The saturation field of the Hubbard model on the square lattice of plaquettes

Spin-½ electrons move on an infinite two-dimensional lattice with sites A, B, C and D in each cell. Each cell's bonds, with the far end's cell offset in brackets, are of two types:
  α (in plaquettes): A–B, A–C, B–D, C–D, with t = 1
  β (between plaquettes): B–A(1,0), D–C(1,0), C–A(0,1), D–B(0,1), with t = 0.7
Each site has four bonds.

  H = −Σ_bonds t T_ij + Σ_sites (U/2) q_i²,

with T_ij = Σ_σ (c†_iσ c_jσ + h.c.) and q_i = n_i − 1. Here U = 3. There is n = 1 electron per site. A field adds −ω times the total Sᶻ. What is the least ω = ω_c at which the state with all spins up is a ground state?

Bounds are rounded outwards (lower ones down, upper ones up), and Lanczos's values of Δ up. Percentages come from the printed bounds.

A lower bound on ω_c. The polarized state cannot hop, and is an eigenstate of H with energy 0 per site. If one flipped spin changes H by Δ, a dilute gas of them wins for ω < −Δ. Apply S⁻_A − S⁻_B − S⁻_C + S⁻_D, summed over the cells R with phase exp(ik·R) at k = (0, 0). Lanczos's recursion from this state has the diagonal elements 0, 3, 3, 3, 3 and squared couplings 11.92, 54202/3725, ≈10.300, ≈13.214. Numbers marked ≈ are rounded from exact fractions, which the later steps use. Two vectors give Δ = 1.5 − √(2.25 + 11.92) ≤ −2.2643, and further ones −3.1500, −3.4512 and −3.6154.
A larger basis has every configuration, up to translation, that H reaches in a few steps from a flip within one site. With 100 of them, the lowest Δ is about −3.483 at k = (0, 0), −3.294 at (0, π/2), −2.924 at (0, π), −3.312 at (π/3, π/3), −2.833 at (2π/3, 2π/3), −2.734 at (π, π/2) and −2.363 at (π, π). At k = (0, 0) the proved bounds are:
steps | configurations | ω_c is at least
1 | 20 | 2.2643
2 | 52 | 3.1518
3 | 100 | 3.4834
4 | 164 | 3.6383
6 | 340 | 3.7648
9 | 724 | 3.8218
10 | 884 | 3.8296
The flip can also fall apart. A hole at k = (0, 0) changes H by at most −1.9000, and a distant down electron at k = (0, 0) by at most −1.9000, so ω_c ≥ 3.8, which is no better.

An upper bound. Spread the terms of one cell of H − ωSᶻ over equivalent places in a cluster operator h, or in several (I, II, …). The whole is then a positive sum of symmetric copies of these, so if all spins up is lowest in each, it is an exact ground state. The table has the least ω for which this was proved, with each type of term's total shared equally and with the shares optimized. In equal sharing, each of several clusters counts once for every symmetric copy that it has per cell. All sites are equivalent. Sites are named by position, so B10 is site B of cell (1,0).
row | sites | bonds | equal weights | optimized | excess over 3.8296 | seconds
(a) | A00 B00; B00 A10 | 1α; 1β | 6.640 | 5.464 | 43% | <0.1
(b) | B00 D00 A10 | 1α 1β | 5.702 | 5.013 | 31% | <0.1
(c) | B00 D00 A10 C10 | 2α 2β | 4.798 | 4.798 | 25% | <0.1
(d) | A00 B00 D00 A10 | 2α 1β | 6.192 | 4.769 | 25% | <0.1
(e) | A00 B00 C00 D00 A01 | 4α 1β | 6.360 | 4.638 | 21% | 0.2
(f) | B00 C00 D00 B01 C10 | 2α 2β | 6.779 | 4.611 | 20% | 0.1
(g) | A00 B00 C00 D00 A01 B01 | 5α 2β | 5.093 | 4.525 | 18% | 0.5
(h) | A00 B00 C00 D00 B01 C10 | 4α 2β | 5.783 | 4.511 | 18% | 0.6
(i) | A00 B00 C00 D00 A01 B01 C01 | 6α 2β | 5.761 | 4.451 | 16% | 3
(j) | A00 B00 C00 D00 A01 B01 C10 | 5α 3β | 5.294 | 4.437 | 16% | 3

Row (a), with sites numbered from 1 as listed, has bonds α 12 in I and β 12 in II. At ω = 5.47, take
  h on I = −4 T_12 + 3.53(q_1² + q_2²)/2 − 12.868(Sᶻ_1 + Sᶻ_2)/2.
  h on II = −2.8 T_12 + 2.47(q_1² + q_2²)/2 − 9.012(Sᶻ_1 + Sᶻ_2)/2.
All spins up has −6.434 and −4.506. With Sᶻ lower by ½, 1, 3/2, … the lowest levels exceed that by about 0.98, 0.007, 7.42, 12.87 on I; 0.69, 0.006, 5.19, 9.01 on II. So ω_c ≤ 5.47. The table's 5.464 has a separate certificate, not shown, with less rounded coefficients.

Row (b) has bonds α 12, β 13. At ω = 5.02, take
  h = −4 T_12 − 2.8 T_13 + 4.213 q_1² + 1.479 q_2² + 0.308 q_3² − 10.035 Sᶻ_1 − 5.907 Sᶻ_2 − 4.138 Sᶻ_3.
All spins up has −10.04. The levels exceed that by about 0.61, 0.01, 2.65, 4.58, 13.99, 20.08. So ω_c ≤ 5.02. The table's 5.013 has a separate certificate.

Row (e) has bonds α 12 13 24 34, β 35. At ω = 4.64, take
  h = −0.433(T_12 + T_24)/2 − 3.567(T_13 + T_34)/2 − 2.8 T_35 + 1.679(q_1² + q_4²)/2 − 0.196 q_2² + 3.569 q_3² + 0.948 q_5² − 5.236(Sᶻ_1 + Sᶻ_4)/2 − 0.594 Sᶻ_2 − 8.685 Sᶻ_3 − 4.045 Sᶻ_5.
All spins up has −9.28. The levels exceed that by about 0.001, 0.002, 0.20, 0.70, 2.45, 3.26, 5.19, 6.24, 13.99, 18.56. So ω_c ≤ 4.64. The table's 4.638 has a separate certificate.

Row (g) has bonds α 12 13 24 34 56, β 35 46. At ω = 4.53, take
  h = 0.214 T_12 − 1.449(T_13 + T_24)/2 − 2.013 T_34 − 0.752 T_56 − 2.8(T_35 + T_46)/2 − 0.059(q_1² + q_2²)/2 + 4.22(q_3² + q_4²)/2 + 1.839(q_5² + q_6²)/2 − 1.335(Sᶻ_1 + Sᶻ_2)/2 − 11.027(Sᶻ_3 + Sᶻ_4)/2 − 5.758(Sᶻ_5 + Sᶻ_6)/2.
All spins up has −9.06. The levels exceed that by about 0.006, 0.004, 0.006, 0.04, 0.74, 1.36, 3.40, 4.54, 7.38, 9.09, 14.48, 18.12. So ω_c ≤ 4.53. The table's 4.525 has a separate certificate.

Row (j) is best, and equal weights reach only 4.798. Result: 3.8296 ≤ ω_c ≤ 4.437. So no larger complex can lie more than 0.6074 per flip below the best of the trial states. The upper bound comes from row (j), by a separate certificate that is not shown.